# Bounds from the two-particle reduced Hamiltonian: two C–H σ bonds of [1.1.1]propellane with its C5–H11 bond stretched to 1.40 Å

[1.1.1]propellane (C₅H₆, SMILES C1C23CC12C3, with its heavy atoms numbered from the left), with its C5–H11 bond stretched from 1.08 to 1.40 Å. Bond lengths in Å: C3–H8, C3–H9 1.08. We keep 4 electrons in 4 localized RHF/6-31G* orbitals, and freeze the other 32. Filled in the mean field: 1 = σ(C3–H8), 2 = σ(C3–H9). Empty: 3 = σ*(C3–H8), 4 = σ*(C3–H9).

H = Σ h_pq E_pq + ½ Σ (pq|rs) (E_pq E_rs − δ_qr E_ps), where E_pq = a†_p↑ a_q↑ + a†_p↓ a_q↓. It is defined by these rounded integrals, in units of 10 millihartree, with h_pq = h_qp and (pq|rs) = (qp|rs) = (rs|pq). Any others are zero.
h11 = −219, h22 = −219, h33 = −129, h44 = −129, h12 = −14, h13 = −18, h14 = −5, h23 = −5, h24 = −18, h34 = −4
(11|11) = 70, (11|22) = 40, (11|33) = 65, (11|44) = 42, (22|22) = 70, (22|33) = 42, (22|44) = 65, (33|33) = 65, (33|44) = 42, (44|44) = 65
(12|12) = 1, (13|13) = 16, (14|14) = 2, (23|23) = 2, (24|24) = 16, (34|34) = 2
(11|12) = 2, (11|23) = 3, (11|24) = 10, (11|34) = 1, (22|12) = 2, (22|13) = 10, (22|14) = 3, (33|12) = 1, (33|13) = −1, (33|23) = 2, (33|24) = 10, (44|12) = 1, (44|13) = 10, (44|14) = 2, (44|24) = −1
(12|13) = 1, (12|14) = 1, (12|23) = 1, (12|24) = 1, (12|34) = 1, (13|23) = −1, (13|24) = 4, (13|34) = −1, (14|23) = 1, (14|24) = −1, (14|34) = 2, (23|34) = 2, (24|34) = −1

Proved bounds are rounded outwards, and the gaps between them come from the printed numbers. Means, estimates and other approximate numbers below are rounded one at a time, so a list of them can miss its exact total in the last digit, and one that shows as zero may just be small. The bounds and gains that are used to compare choices come from unrounded coefficients, so a proof with rounded ones can differ from them. Choices that are combined are tuned again together, so their gains do not simply add.

The aim is to bound the lowest energy E of 4 electrons from below, with a proof that diagonalizes only a two-particle matrix.

## A trial state

H is small enough to diagonalize numerically, so we use the ground state and its energy to choose a short trial state, allowing up to nine configurations and 36 determinants in all. For an upper bound, mix these configurations, where |2200⟩ means a†_1↑ a†_1↓ a†_2↑ a†_2↓ acting on the vacuum, and so on:
φ1 = |2200⟩
φ2 = |0220⟩
φ3 = |2002⟩
φ4 = |↑↑↓↓⟩ + |↑↓↑↓⟩ − 2|↑↓↓↑⟩ − 2|↓↑↑↓⟩ + |↓↑↓↑⟩ + |↓↓↑↑⟩
The determinant |2200⟩ has the energy −2·219 − 2·219 + 70 + 70 + 4·40 − 2·1 = −578. By the Slater–Condon rules, the lower triangle of ⟨φi|H + 578|φj⟩ is
φ1: 0
φ2: 16, 181
φ3: 16, 0, 181
φ4: −24, −18, −18, 2298
Take ψ = 100 φ1 − 9 φ2 − 9 φ3 + φ4. Then ⟨ψ|H + 578|ψ⟩ = −30132 and ⟨ψ|ψ⟩ = 10174, so E ≤ −578 − 30132/10174 ≤ −580.96.

## Putting every pair in the lowest pair state

Each of N particles belongs to N − 1 pairs, so H is the sum over all pairs of M/(N − 1), where M = h(1) + h(2) + (N − 1) v(1, 2) is Coleman's reduced Hamiltonian for two particles, and v is the repulsion. If M's lowest eigenvalue is m, then M − m is a sum of projectors on pair states, each of which contributes the square of an operator that removes a pair. There are N(N − 1)/2 pairs, so E ≥ N m/2.

Write s12 for the singlet pair state of orbitals 1 and 2, t12 for their triplets, and so on. The diagonal of M is 2 h_pp + (N − 1)(pp|pp) for s_pp, and h_pp + h_qq + (N − 1)((pp|qq) ± (pq|pq)) for s_pq and t_pq. All eigenvalues below include the off-diagonal elements too, and were bounded in exact arithmetic.

With N = 4 electrons, the diagonal is
s11 −228, s12 −315, s13 −105, s14 −216, s22 −228, s23 −216, s24 −105, s33 −63, s34 −126, s44 −63
t12 −321, t13 −201, t14 −228, t23 −228, t24 −201, t34 −138
Its lowest singlet and triplet eigenvalues are at least −322.29 and −322.91, so E ≥ −2·322.91 = −645.82.

The same can be done with the 4 holes. The completely filled state has the energy −16. Holes repel each other as electrons do, and their one-particle matrix is minus the Fock matrix of that state, h′_pq = −h_pq − Σ_r (2 (pq|rr) − (pr|rq)):
h′11 = −126, h′22 = −126, h′33 = −214, h′44 = −214, h′12 = 4, h′13 = −18, h′14 = −3, h′23 = −3, h′24 = −18, h′34 = 2

With N = 4 holes, the diagonal is
s11 −42, s12 −129, s13 −97, s14 −208, s22 −42, s23 −208, s24 −97, s33 −233, s34 −296, s44 −233
t12 −135, t13 −193, t14 −220, t23 −220, t24 −193, t34 −308
Its lowest singlet and triplet eigenvalues are at least −303.29 and −309.1, so E ≥ −16 − 2·309.1 = −634.2.

Holes do better, so go on with holes. The bound is still about 53.2 below the upper bound.

## Limits on how the pairs can be distributed

From now on let s12 and t12 also stand for the mean numbers of hole pairs in those states, and n1 for the mean number of holes in orbital 1. Counting pairs gives 3 n1 = 2 s11 + Σ_q (s1q + t1q), over q ≠ 1. The bound lets all 6 pairs sit in one state, which fermions can't do. None of these quantities can be negative:
- 3 − Σ s, summed over all singlet states, which is half the excess of the total spin squared over its least value.
- 1 − n_p + s_pp, 2 − n_p − n_q + 2 s_pq and 6 − 3 n_p − 3 n_q + 2 t_pq, from squaring the operators that add a pair of holes (the D condition).
- n_p − 2 s_pp, n_p + s_pq − t_pq and 3 n_p − 3 s_pq − t_pq, from squaring the operators that flip a spin in p, or move a particle from p to q without or with a spin matrix (the G condition).
Subtracting any positive multiples of them from H only lowers it, and changes only the diagonal of M and a constant. Subtracting x s_pq or x t_pq lowers that element by 3x, and subtracting x n_p lowers each element by x for each of its particles in p.

Optimizing all 45 quantities together shows that they could raise the bound to about −595.45 (computed, not proved), and we look for a short proof that comes close to that. We add a few quantities at a time, and stop when the rest would close little of the gap to the upper bound.

## Round 1

The bound so far would be reached by about these numbers of pairs, after sharing out any under 0.1 among the rest:
t34 = 6
They imply n ≈ (0.00, 0.00, 2.00, 2.00), against (0.02, 0.02, 1.98, 1.98) in ψ. By itself a quantity can help only if it is negative for these numbers, and it can be used most heavily if it is nearly zero in ψ. Each table has a selection of the quantities not yet subtracted. Of those that are clearly negative, it has up to seven that are most negative compared with their effect on M, and any with Σ s. Of those that are clearly positive, it has the one that is smallest in ψ. The last column is what each quantity would add alone, with the best multiples (computed, not proved).

| quantity | for these numbers | in ψ | gain |
| --- | --- | --- | --- |
| 3 − Σ s | 3.00 | 0.00 | 0.0 |
| 1 − n3 + s33 | −1.00 | 0.01 | 29.6 |
| 1 − n4 + s44 | −1.00 | 0.01 | 29.5 |
| 2 − n3 − n4 + 2 s34 | −2.00 | 0.00 | 2.0 |
| n3 + s34 − t34 | −4.00 | 0.02 | 4.0 |
| n4 + s34 − t34 | −4.00 | 0.02 | 4.0 |

Optimizing these together, and leaving out those that add little, leads us to subtract
18.7(1 − n3 + s33) + 17.2(1 − n4 + s44) + 0.7(n4 + s34 − t34)

This leaves the constant 35.9 to pay, and the diagonal of M becomes
s11 −42, s12 −129, s13 −78.3, s14 −191.5, s22 −42, s23 −189.3, s24 −80.5, s33 −251.7, s34 −262.9, s44 −251.6
t12 −135, t13 −174.3, t14 −203.5, t23 −201.3, t24 −176.5, t34 −270.7
Its lowest singlet and triplet eigenvalues are at least −272.15 and −272.05, so E ≥ −16 − 2·272.15 − 35.9 = −596.2.

## Where the slack is

As we saw, all the quantities together give about −595.45. They only change the diagonal of M. The full D, Q and G conditions, whose squares also mix different orbitals, would give about −581.20 with the same limit on the spin (both computed, not proved).

The lower bound is at most 15.24 below the upper bound. Evaluating each nonnegative part in ψ shows where that slack lies.

| part | slack |
| --- | --- |
| 18.7(1 − n3 + s33) | 0.15 |
| 17.2(1 − n4 + s44) | 0.14 |
| 0.7(n4 + s34 − t34) | 0.01 |
| the pairs above the lowest eigenvalue of M | 14.94 |

## Result

So −596.20 ≤ E ≤ −580.96 is proved for this Hamiltonian. The window is 15.24 wide (about 152 millihartree). Diagonalizing in floating point gives E ≈ −581.12, which isn't part of the proof.

# The same method for 8 electrons in 6 orbitals of triplet formaldonitrone

Triplet formaldonitrone (CH₃NO, SMILES C=[NH+][O-]). Bond lengths in Å: N–O 1.29; N–H6 1.02. We keep 8 electrons in 6 localized ROHF/def2-SVP orbitals of the triplet, and freeze the other 16. Filled in the mean field: 1 = s(O), 2 = σ(N–H6), 3 = π(N–O). Half filled: 4 = π*(N–O), 5 = p(C). Empty: 6 = σ*(N–H6). Only the repulsion integrals that round to at least 20 millihartree in size are kept, and the mean field of the others is included in h.

H = Σ h_pq E_pq + ½ Σ (pq|rs) (E_pq E_rs − δ_qr E_ps), where E_pq = a†_p↑ a_q↑ + a†_p↓ a_q↓. It is defined by these rounded integrals, in units of 10 millihartree, with h_pq = h_qp and (pq|rs) = (qp|rs) = (rs|pq). Any others are zero.
h11 = −397, h22 = −382, h33 = −361, h44 = −347, h55 = −226, h66 = −269, h13 = −2, h15 = 1, h16 = −2, h23 = 3, h24 = 2, h25 = 2, h26 = −47, h34 = 12, h35 = −1, h45 = 1
(11|11) = 86, (11|22) = 28, (11|33) = 41, (11|44) = 65, (11|55) = 21, (11|66) = 27, (22|22) = 78, (22|33) = 50, (22|44) = 37, (22|55) = 29, (22|66) = 68, (33|33) = 57, (33|44) = 49, (33|55) = 30, (33|66) = 46, (44|44) = 63, (44|55) = 25, (44|66) = 35, (55|55) = 55, (55|66) = 27, (66|66) = 66
(13|13) = 3, (14|14) = 11, (23|23) = 4, (24|24) = 2, (26|26) = 16, (34|34) = 14, (36|36) = 2
(11|15) = −2, (11|16) = 2, (11|24) = −2, (11|26) = 4, (11|34) = −18, (22|24) = 2, (22|25) = −4, (22|26) = 7, (22|34) = 11, (33|26) = 12, (33|34) = 6, (33|35) = 2, (44|26) = 7, (44|34) = −11, (55|25) = 2, (55|26) = 3, (55|34) = 4, (55|56) = −2, (66|25) = −3, (66|26) = 2, (66|34) = 10, (66|56) = 2
(13|14) = −5, (23|24) = 2, (23|36) = 2, (26|34) = 4

The aim is to bound the lowest energy E of 8 electrons from below, with a proof that diagonalizes only a two-particle matrix.

## A trial state

H is small enough to diagonalize numerically, so we use the ground state and its energy to choose a short trial state, allowing up to nine configurations and 36 determinants in all. For an upper bound, mix these configurations, where |222↑↓0⟩ means a†_1↑ a†_1↓ a†_2↑ a†_2↓ a†_3↑ a†_3↓ a†_4↑ a†_5↓ acting on the vacuum, and so on:
φ1 = |222↑↓0⟩ − |222↓↑0⟩
φ2 = |202↑↓2⟩ − |202↓↑2⟩
φ3 = |2↑↑2↓↓⟩ − |2↑↓2↑↓⟩ − |2↓↑2↓↑⟩ + |2↓↓2↑↑⟩
φ4 = |222200⟩
The determinant |222↑↓0⟩ has the energy −2·397 − 2·382 − 2·361 − 347 − 226 + 86 + 78 + 57 + 4·28 + 4·41 + 2·65 + 2·21 + 4·50 + 2·37 + 2·29 + 2·49 + 2·30 + 25 − 2·3 − 11 − 2·4 − 2 − 14 = −1710. By the Slater–Condon rules, the lower triangle of ⟨φi|H + 1710|φj⟩ is
φ1: 0
φ2: 32, 384
φ3: −16, −16, 564
φ4: 2, 0, 0, 32
Take ψ = 50 φ1 − 4 φ2 + φ3 − 3 φ4. Then ⟨ψ|H + 1710|ψ⟩ = −7876 and ⟨ψ|ψ⟩ = 5045, so E ≤ −1710 − 7876/5045 ≤ −1711.56.

## Putting every pair in the lowest pair state

All eigenvalues below include the off-diagonal elements too, and were bounded in exact arithmetic.

With N = 8 electrons, the diagonal is
s11 −192, s12 −583, s13 −450, s14 −212, s15 −476, s16 −477, s22 −218, s23 −365, s24 −456, s25 −405, s26 −63, s33 −323, s34 −267, s35 −377, s36 −294, s44 −253, s45 −398, s46 −371, s55 −67, s56 −306, s66 −76
t12 −583, t13 −492, t14 −366, t15 −476, t16 −477, t23 −421, t24 −484, t25 −405, t26 −287, t34 −463, t35 −377, t36 −322, t45 −398, t46 −371, t56 −306
Its lowest singlet and triplet eigenvalues are at least −586.82 and −587.06, so E ≥ −4·587.06 = −2348.24.

The same can be done with the 4 holes. The completely filled state has the energy −1351. Holes repel each other as electrons do, and their one-particle matrix is minus the Fock matrix of that state, h′_pq = −h_pq − Σ_r (2 (pq|rr) − (pr|rq)):
h′11 = −39, h′22 = −98, h′33 = −105, h′44 = −111, h′55 = −93, h′66 = −185, h′13 = 2, h′15 = 1, h′23 = −3, h′25 = 6, h′26 = −12, h′34 = −24, h′35 = −1, h′45 = −1

With N = 4 holes, the diagonal is
s11 180, s12 −53, s13 −12, s14 78, s15 −69, s16 −143, s22 38, s23 −41, s24 −92, s25 −104, s26 −31, s33 −39, s34 −27, s35 −108, s36 −146, s44 −33, s45 −129, s46 −191, s55 −21, s56 −197, s66 −172
t12 −53, t13 −30, t14 12, t15 −69, t16 −143, t23 −65, t24 −104, t25 −104, t26 −127, t34 −111, t35 −108, t36 −158, t45 −129, t46 −191, t56 −197
Its lowest singlet and triplet eigenvalues are at least −201.35 and −197.47, so E ≥ −1351 − 2·201.35 = −1753.7.

Holes do better, so go on with holes. The bound is still about 42.1 below the upper bound.

## Limits on how the pairs can be distributed

From now on let s12 and t12 also stand for the mean numbers of hole pairs in those states, and n1 for the mean number of holes in orbital 1. Counting pairs gives 3 n1 = 2 s11 + Σ_q (s1q + t1q), over q ≠ 1. None of these quantities can be negative:
- 3 − Σ s, summed over all singlet states, which is half the excess of the total spin squared over its least value.
- 1 − n_p + s_pp, 2 − n_p − n_q + 2 s_pq and 6 − 3 n_p − 3 n_q + 2 t_pq, from squaring the operators that add a pair of holes (the D condition).
- n_p − 2 s_pp, n_p + s_pq − t_pq and 3 n_p − 3 s_pq − t_pq, from squaring the operators that flip a spin in p, or move a particle from p to q without or with a spin matrix (the G condition).
Subtracting x s_pq or x t_pq lowers that element by 3x, and subtracting x n_p lowers each element by x for each of its particles in p.

Optimizing all 103 quantities together shows that they could raise the bound to about −1722.90 (computed, not proved), and we look for a short proof that comes close to that.

## Round 1

The bound so far would be reached by about these numbers of pairs, after sharing out any under 0.1 among the rest:
s56 = 5.01, s66 = 0.99
They imply n ≈ (0.00, 0.00, 0.00, 0.00, 1.67, 2.33), against (0.00, 0.01, 0.00, 1.00, 1.00, 1.99) in ψ. That puts more than two holes in orbital 6. The last column is what each quantity would add alone, with the best multiples (computed, not proved).

| quantity | for these numbers | in ψ | gain |
| --- | --- | --- | --- |
| 3 − Σ s | −3.00 | 0.00 | 3.9 |
| 1 − n5 + s55 | −0.67 | 0.00 | 4.1 |
| 1 − n6 + s66 | −0.34 | 0.01 | 0.5 |
| n6 − 2 s66 | 0.35 | 0.00 | 0.0 |
| 6 − 3 n1 − 3 n6 + 2 t16 | −0.99 | 0.04 | 4.7 |
| 6 − 3 n5 − 3 n6 + 2 t56 | −6.00 | 0.02 | 3.9 |
| 3 n5 − 3 s56 − t56 | −10.02 | 0.02 | 7.8 |
| 3 n6 − 3 s56 − t56 | −8.04 | 2.97 | 5.3 |

Optimizing these together, and leaving out those that add little, leads us to subtract
88(1 − n6 + s66) + 33.9(n6 − 2 s66) + 2.4(3 n5 − 3 s56 − t56)

This leaves the constant 88 to pay, and the diagonal of M becomes
s11 180, s12 −53, s13 −12, s14 78, s15 −76.2, s16 −88.9, s22 38, s23 −41, s24 −92, s25 −111.2, s26 23.1, s33 −39, s34 −27, s35 −115.2, s36 −91.9, s44 −33, s45 −136.2, s46 −136.9, s55 −35.4, s56 −128.5, s66 −124.4
t12 −53, t13 −30, t14 12, t15 −76.2, t16 −88.9, t23 −65, t24 −104, t25 −111.2, t26 −72.9, t34 −111, t35 −115.2, t36 −103.9, t45 −136.2, t46 −136.9, t56 −142.9
Its lowest singlet and triplet eigenvalues are at least −143.88 and −143.89, so E ≥ −1351 − 2·143.89 − 88 = −1726.78.

## Round 2

The bound so far would be reached by about these numbers of pairs, after sharing out any under 0.1 among the rest:
s56 = 0.4, s66 = 1.04, t24 = 0.11, t35 = 0.12, t45 = 0.62, t46 = 0.8, t56 = 2.91
They imply n ≈ (0.00, 0.04, 0.04, 0.51, 1.35, 2.06).

| quantity | for these numbers | in ψ | gain |
| --- | --- | --- | --- |
| 3 − Σ s | 1.56 | 0.00 | 0.0 |
| 1 − n5 + s55 | −0.35 | 0.00 | 0.3 |
| 6 − 3 n3 − 3 n6 + 2 t36 | −0.31 | 0.04 | 0.6 |
| 2 − n4 − n6 + 2 s46 | −0.57 | 0.01 | 0.1 |
| n4 + s46 − t46 | −0.29 | 0.01 | 0.0 |
| 2 − n5 − n6 + 2 s56 | −0.61 | 0.01 | 1.0 |
| n5 + s56 − t56 | −1.16 | 0.01 | 1.0 |
| n6 + s56 − t56 | −0.45 | 0.99 | 0.1 |

Optimizing these together with the ones subtracted earlier, and leaving out those that add little, leads us to subtract, in all,
17.2(1 − n6 + s66) + 9.7(6 − 3 n3 − 3 n6 + 2 t36) + 0.9(2 − n5 − n6 + 2 s56) + 1.2(n5 + s56 − t56) + 4.4(3 n5 − 3 s56 − t56)

This leaves the constant 77.2 to pay, and the diagonal of M becomes
s11 180, s12 −53, s13 17.1, s14 78, s15 −82.5, s16 −95.8, s22 38, s23 −11.9, s24 −92, s25 −117.5, s26 16.2, s33 19.2, s34 2.1, s35 −92.4, s36 −69.7, s44 −33, s45 −142.5, s46 −143.8, s55 −48, s56 −132.7, s66 −129.2
t12 −53, t13 −0.9, t14 12, t15 −82.5, t16 −95.8, t23 −35.9, t24 −104, t25 −117.5, t26 −79.8, t34 −81.9, t35 −92.4, t36 −139.9, t45 −142.5, t46 −143.8, t56 −146.5
Its lowest singlet and triplet eigenvalues are at least −148.25 and −148.27, so E ≥ −1351 − 2·148.27 − 77.2 = −1724.74.

## Round 3

This round allows every quantity subtracted earlier, including any since left out. With those, the best bound would be reached by about these numbers of pairs, after sharing out any under 0.1 among the rest:
s46 = 0.24, s56 = 0.39, s66 = 1.06, t24 = 0.15, t45 = 0.63, t46 = 2.37, t56 = 1.16
They imply n ≈ (0.00, 0.05, 0.00, 1.13, 0.73, 2.09).

| quantity | for these numbers | in ψ | gain |
| --- | --- | --- | --- |
| 3 − Σ s | 1.31 | 0.00 | 0.0 |
| 1 − n4 + s44 | −0.13 | 0.00 | 0.4 |
| 6 − 3 n1 − 3 n6 + 2 t16 | −0.28 | 0.04 | 0.0 |
| n2 + s24 − t24 | −0.10 | 0.01 | 0.0 |
| 2 − n2 − n6 + 2 s26 | −0.14 | 0.00 | 1.0 |
| 6 − 3 n2 − 3 n6 + 2 t26 | −0.43 | 0.00 | 1.3 |
| 2 − n4 − n6 + 2 s46 | −0.74 | 0.01 | 0.0 |
| n4 + s46 − t46 | −1.00 | 0.01 | 0.1 |

Optimizing these together with the ones subtracted earlier, and leaving out those that add little, leads us to subtract, in all,
17.7(1 − n6 + s66) + 8.5(6 − 3 n2 − 3 n6 + 2 t26) + 1.2(6 − 3 n3 − 3 n6 + 2 t36) + 1.7(n5 + s56 − t56) + 3.7(3 n5 − 3 s56 − t56)

This leaves the constant 75.9 to pay, and the diagonal of M becomes
s11 180, s12 −27.5, s13 −8.4, s14 78, s15 −81.8, s16 −96.2, s22 89, s23 −11.9, s24 −66.5, s25 −91.3, s26 41.3, s33 −31.8, s34 −23.4, s35 −117.2, s36 −95.6, s44 −33, s45 −141.8, s46 −144.2, s55 −46.6, s56 −134.8, s66 −131.5
t12 −27.5, t13 −26.4, t14 12, t15 −81.8, t16 −96.2, t23 −35.9, t24 −78.5, t25 −91.3, t26 −105.7, t34 −107.4, t35 −117.2, t36 −114.8, t45 −141.8, t46 −144.2, t56 −146.8
Its lowest singlet and triplet eigenvalues are at least −148.25 and −148.25, so E ≥ −1351 − 2·148.25 − 75.9 = −1723.4.

## Where the slack is

As we saw, all the quantities together give about −1722.90. They only change the diagonal of M. The full D, Q and G conditions, whose squares also mix different orbitals, would give about −1711.82 with the same limit on the spin (both computed, not proved).

The lower bound is at most 11.84 below the upper bound.

| part | slack |
| --- | --- |
| 17.7(1 − n6 + s66) | 0.11 |
| 8.5(6 − 3 n2 − 3 n6 + 2 t26) | 0.00 |
| 1.2(6 − 3 n3 − 3 n6 + 2 t36) | 0.05 |
| 1.7(n5 + s56 − t56) | 0.01 |
| 3.7(3 n5 − 3 s56 − t56) | 0.07 |
| the pairs above the lowest eigenvalue of M | 11.59 |
| rounding of the total and of the rows above | 0.01 |

## Result

So −1723.40 ≤ E ≤ −1711.56 is proved for this Hamiltonian. The window is 11.84 wide (about 118 millihartree). Diagonalizing in floating point gives E ≈ −1711.75, which isn't part of the proof.